Jaynes–Cummings–Hubbard model on the square lattice with diagonals at filling 1

Each site of the infinite square lattice with diagonals (both diagonals of every square are bonds) holds any number of photons a, and one two-level atom with lowering operator σ, so that n = a†a + σ†σ counts excitations. A site has 4 side bonds and 4 diagonal bonds.
H = −Σ_side K_ij − Σ_diagonal K_ij + Σ u_i, with K_ij = a_i†a_j + h.c. and u = −30(a†σ + σ†a).
Bound e, the lowest energy per site at mean density ⟨n⟩ = 1.

Bounds and percentage ranges are rounded outwards (lower ends down, upper ends up). Gaps and other percentages come from the printed numbers.

Anderson's bound writes H as a sum of overlapping cluster Hamiltonians h, each at least its lowest level. A chemical potential handles the density: replacing u by v = u + 23n shifts e by 23. Each h conserves N = Σ n, so small N can be diagonalized (levels at or near the minimum are rounded down, to certified floors). For the tail of large N, h is bounded by a sum of one-site floors, since ±K_ij ≤ n_i + n_j, and a tangent to the lower polariton, −30√n, gives u ≥ −45/2 − 10n.
A side bond has h = −K₁₂ + (1/8)(v₁ + v₂). On |σ, σ⟩, |a, σ⟩, |a, a⟩, |aσ, 0⟩, |a², 0⟩ (symmetrized) it is [23/4, −(15/4)√2, 0, 0, 0; −(15/4)√2, 23/4, −(15/4)√2, −1, 0; 0, −(15/4)√2, 23/4, 0, −2; 0, −1, 0, 23/4, −(15/4)√2; 0, 0, −2, −(15/4)√2, 23/4]. For N = 0…5 the lowest levels are 0, −1.408, −2.3098, −2.215, −1.812, −1.222. For whole n the floor is 0.625n − 2.8125 ≥ 0.6n − 2.8125 on each end, so h ≥ 0.6N − 5.625, which is at least −2.025 from N = 6 on.
A diagonal bond has the same h as a side bond.
So e ≥ −23 + 2 × (−2.3098) + 2 × (−2.3098) ≥ −32.240.

Trial states bound e from above. The best Gutzwiller product of one-site states that was found has probabilities P(0), P(1), … ≈ 0.143, 0.724, 0.125, 0.008, <0.001, … with |⟨a⟩| = 0.66 and |⟨σ⟩| = 0.39. From its unrounded amplitudes, on-site energy −27.399 and hopping −3.45 give e ≤ −30.849. Products of clusters of 2 sites, holding 1/4 of the diagonal bonds, give −30.858. Those of 3 sites, holding 1/3 of the side bonds and 1/6 of the diagonal bonds, give −30.868.

In the table, a cluster's bonds first have equal weights within a class, each with its share of its ends. Then each u, n and bond gets its own weight. The chemical potential is optimized for every entry. Sectors up to the listed N are certified one by one, on symmetric states, which hold the lowest level by Perron–Frobenius. A 4-clique is four mutually bonded sites, and also counts as two triangles on one bond. An asterisk means that the tail's floor is reached, so a higher N could do better. Gaps from the reweighted bounds to −30.868 are relative to T = 3.44, the size of the hopping energy in the cluster product.
clusters | sites | N ≤ | states in the largest sector | e ≥ (equal) | e ≥ (reweighted) | gap | seconds
bonds | 2, 2 | 18 | 37 | −32.239 | −32.239 | 40% | 0.1
pairs of adjacent bonds of one class | 3, 3 | 10 | 211 | −31.821 | −31.777* | 26% | 0.5
triangles | 3 | 10 | 211 | −31.778 | −31.769 | 26% | 0.3
4-cliques | 4 | 12 | 666 | −31.552 | −31.552 | 20% | 0.2
two triangles on one bond | 4, 4, 4 | 15 | 4766 | −31.557 | −31.535 | 19% | 5

Once averaged over the lattice's symmetries, a state has the same ⟨n⟩, ⟨u⟩ and ⟨K⟩ throughout each class, and reweighting exploits that. The optimum of the equally weighted two triangles on one bond has these uncertified averages:
part | averages | its best share of the class's u or K
α: 2 sites of degree 2 | ⟨n⟩ = 1.00, ⟨u⟩ = −28.26 | 0.15
β: 1 site of degree 3 | ⟨n⟩ = 1.00, ⟨u⟩ = −28.08 | 0.09
γ: 1 site of degree 3 | ⟨n⟩ = 1.00, ⟨u⟩ = −27.98 | 0.33
2 side bonds α–β | ⟨K⟩ = 0.84 | 0.08
2 diagonal bonds α–γ | ⟨K⟩ = 0.88 | 0.70
1 side bond β–γ | ⟨K⟩ = 0.85 | 0.36
δ: 4 sites of degree 3 | ⟨n⟩ = 1.00, ⟨u⟩ = −28.09 | 0.42
4 side bonds δ–δ | ⟨K⟩ = 0.84 | 0.54
2 diagonal bonds δ–δ | ⟨K⟩ = 0.89 | 0.29
ε: 2 sites of degree 2 | ⟨n⟩ = 1.00, ⟨u⟩ = −28.27 | <0.01
ζ: 2 sites of degree 3 | ⟨n⟩ = 1.00, ⟨u⟩ = −28.03 | 0.01
2 side bonds ε–ζ | ⟨K⟩ = 0.82 | 0.01
2 diagonal bonds ε–ζ | ⟨K⟩ = 0.89 | 0.01
1 side bond ζ–ζ | ⟨K⟩ = 0.84 | 0.01
After reweighting, ⟨u⟩ = −28.09 to −28.08 on sites, ⟨K⟩ = 0.86 on side bonds and ⟨K⟩ = 0.87 on diagonal bonds. Leaving the weights of n, of u or of the bonds unoptimized gives −31.554, −31.556 or −31.552. With all weights free, also making equivalent sites agree on every P(n) up to n = 4 gives −31.532. Thus −31.532 ≤ e ≤ −30.868, and the Gutzwiller bound is too high by 0.55% to 20% of T.

With the hopping scaled by s, using reweighted 4-cliques:
s | e ≥ | Gutzwiller e ≤
1/4 | −30.071 | −30.000
1/2 | −30.320 | −30.000
3/4 | −30.808 | −30.157
5/4 | −32.509 | −31.823
3/2 | −33.619 | −32.956
2 | −36.125 | −35.507
As e is concave in s, the true hopping energy at s = 1 is at least (−36.125 + 30.868)/1 = −5.257 and at most (−30.868 + 30.32)/0.5 = −1.096.